Solvable potentials from below for a sextic single well

(a) A particle on the line has H = −d²/dx² + V with V = x⁶/2 + x²/4 − 2x (ħ²/2m = 1). E₀ < E₁ < … are its levels. Bound the first levels from below, each by its own solvable potential, and enclose the spacing E₁ − E₀.
(b) As in (a), with V = 9x⁶ + x²/4 − 2x.

Bounds are rounded outwards (lower ones down, upper ones up). Percentages and bounds on E₁ − E₀ come from the rounded numbers as printed.

(a) By the min–max principle, V ≥ V₀ + C everywhere puts each level at least C above the matching level of V₀. The best V₀ can differ for each n.

Level n = 0. The harmonic potential V₀ = 25x²/16 − 175x/96 has levels eₙ = (5/4)(2n + 1) − 1225/2304. Since
  V − V₀ + 209/192 = x⁶/2 − 21x²/16 − 17x/96 + 209/192 = (x − 1)²[(x + 1)²(x²/2 + 1) + 17/192] + 19x²/192 ≥ 0
min–max gives E₀ ≥ 1655/2304 − 209/192 = −853/2304.

Level n = 1. The harmonic potential V₀ = 9x²/4 − 15x/8 has levels eₙ = (3/2)(2n + 1) − 25/64. Since
  V − V₀ + 2899/1728 = x⁶/2 − 2x² − x/8 + 2899/1728 = (x − 13/12)²[(1/2)x²(x + 13/12)² + (169/144)(x + 13/12)² + 3683/89856] + (1501/59904)(x − 13/18)² ≥ 0
min–max gives E₁ ≥ 263/64 − 2899/1728 = 2101/864.

Level n = 2. The harmonic potential V₀ = 4x² − 2x has levels eₙ = 2(2n + 1) − 1/4. Since
  V − V₀ + 4 = x⁶/2 − 15x²/4 + 4 = (x² − 3/2)²(x²/2 + 15/16) + (9/16)(x² − 11/6)² ≥ 0
min–max gives E₂ ≥ 39/4 − 4 = 23/4.

Upper bounds. The eigenvalues of H on any two-dimensional subspace, its Ritz values, lie above E₀ and E₁ in turn. Take φ = e^(−(x − 1/4)²) and the orthogonal χ = (x − 1/4)φ. Matrix elements are taken as (g, Hh) = ∫(g′h′ + Vgh). Averaging over the normalized φ², x is Gaussian with mean 1/4 and variance 1/4, so ⟨x⟩ = 1/4, ⟨x²⟩ = 5/16, ⟨x³⟩ = 13/64, ⟨x⁴⟩ = 73/256, ⟨x⁶⟩ = 1741/4096, ⟨x⁷⟩ = 8485/16384 and ⟨x⁸⟩ = 57233/65536. Then
  (φ, Hφ) = ⟨x⁶/2 + 17x²/4 − 4x + 1/4⟩ = 1741/8192 + 85/64 − 1 + 1/4 = 6477/8192
  (φ, Hχ) = ⟨x⁷/2 − x⁶/8 + 17x³/4 − 81x²/16 − 3x/4 + 7/16⟩ = 8485/32768 − 1741/32768 + 221/256 − 405/256 − 3/16 + 7/16 = −1077/4096
  (χ, Hχ) = ⟨x⁸/2 − x⁷/4 + x⁶/32 + 17x⁴/4 − 49x³/8 − 95x²/64 + 13x/8 + 49/64⟩ = 57233/131072 − 8485/65536 + 1741/131072 + 1241/1024 − 637/512 − 475/1024 + 13/32 + 49/64 = 32645/32768
  ‖χ‖² = ⟨x² − x/2 + 1/16⟩ = 5/16 − 1/8 + 1/16 = 1/4
The Ritz values solve (E − 6477/8192)(E − 32645/8192) = 1159929/4194304, so E₀ ≤ 19561/8192 − √((3271/2048)² + 1159929/4194304) < 0.8 and E₁ ≤ 19561/8192 + √((3271/2048)² + 1159929/4194304) < 4.1.

So −0.4 ≤ E₀ ≤ 0.8 and 2.4 ≤ E₁ ≤ 4.1, which gives 1.6 ≤ E₁ − E₀ ≤ 4.5. Numerically (not certified) the levels are 0.58, 3.85 and 7.90, so the lower bounds −0.4, 2.4 and 5.7 miss by 30%, 44% and 67% of the first spacing.

(b) Level n = 0. The harmonic potential V₀ = 4x² − 2x has levels eₙ = 2(2n + 1) − 1/4. Since
  V − V₀ + 1 = 9x⁶ − 15x²/4 + 1 = 9x²(x² − 1/3)² + 6(x² − 19/48)² + 23/384 ≥ 0
min–max gives E₀ ≥ 7/4 − 1 = 3/4.

Level n = 1. The harmonic potential V₀ = 529x²/64 − 529x/256 has levels eₙ = (23/8)(2n + 1) − 529/4096. Since
  V − V₀ + 1653/512 = 9x⁶ − 513x²/64 + 17x/256 + 1653/512 = (x + 3/4)²[9x²(x − 3/4)² + (81/8)(x − 3/4)² + 17/384] + 371x²/768 ≥ 0
min–max gives E₁ ≥ 34799/4096 − 1653/512 = 21575/4096.

Level n = 2. The harmonic potential V₀ = 49x²/4 − 49x/20 has levels eₙ = (7/2)(2n + 1) − 49/400. Since
  V − V₀ + 16111/2592 = 9x⁶ − 12x² + 9x/20 + 16111/2592 = (x + 5/6)²[9x²(x − 5/6)² + (25/2)(x − 5/6)² + 27/100] + 901x²/1200 ≥ 0
min–max gives E₂ ≥ 6951/400 − 16111/2592 = 723287/64800.

Upper bounds. Take φ = e^(−2x²) and the orthogonal χ = xφ. Averaging over the normalized φ², x is Gaussian with mean 0 and variance 1/8, so ⟨x⟩ = 0, ⟨x²⟩ = 1/8, ⟨x³⟩ = 0, ⟨x⁴⟩ = 3/64, ⟨x⁶⟩ = 15/512, ⟨x⁷⟩ = 0 and ⟨x⁸⟩ = 105/4096. Then
  (φ, Hφ) = ⟨9x⁶ + 65x²/4 − 2x⟩ = 135/512 + 65/32 = 1175/512
  (φ, Hχ) = ⟨9x⁷ + 65x³/4 − 2x² − 4x⟩ = −1/4
  (χ, Hχ) = ⟨9x⁸ + 65x⁴/4 − 2x³ − 8x² + 1⟩ = 945/4096 + 195/256 − 1 + 1 = 4065/4096
  ‖χ‖² = ⟨x²⟩ = 1/8
The Ritz values solve (E − 1175/512)(E − 4065/512) = 1/2, so E₀ ≤ 655/128 − √((1445/512)² + 1/2) < 2.3 and E₁ ≤ 655/128 + √((1445/512)² + 1/2) < 8.1.

So 0.7 ≤ E₀ ≤ 2.3 and 5.2 ≤ E₁ ≤ 8.1, which gives 2.9 ≤ E₁ − E₀ ≤ 7.4. Numerically (not certified) the levels are 1.90, 7.63 and 15.85, so the lower bounds 0.7, 5.2 and 11.1 miss by 21%, 42% and 83% of the first spacing.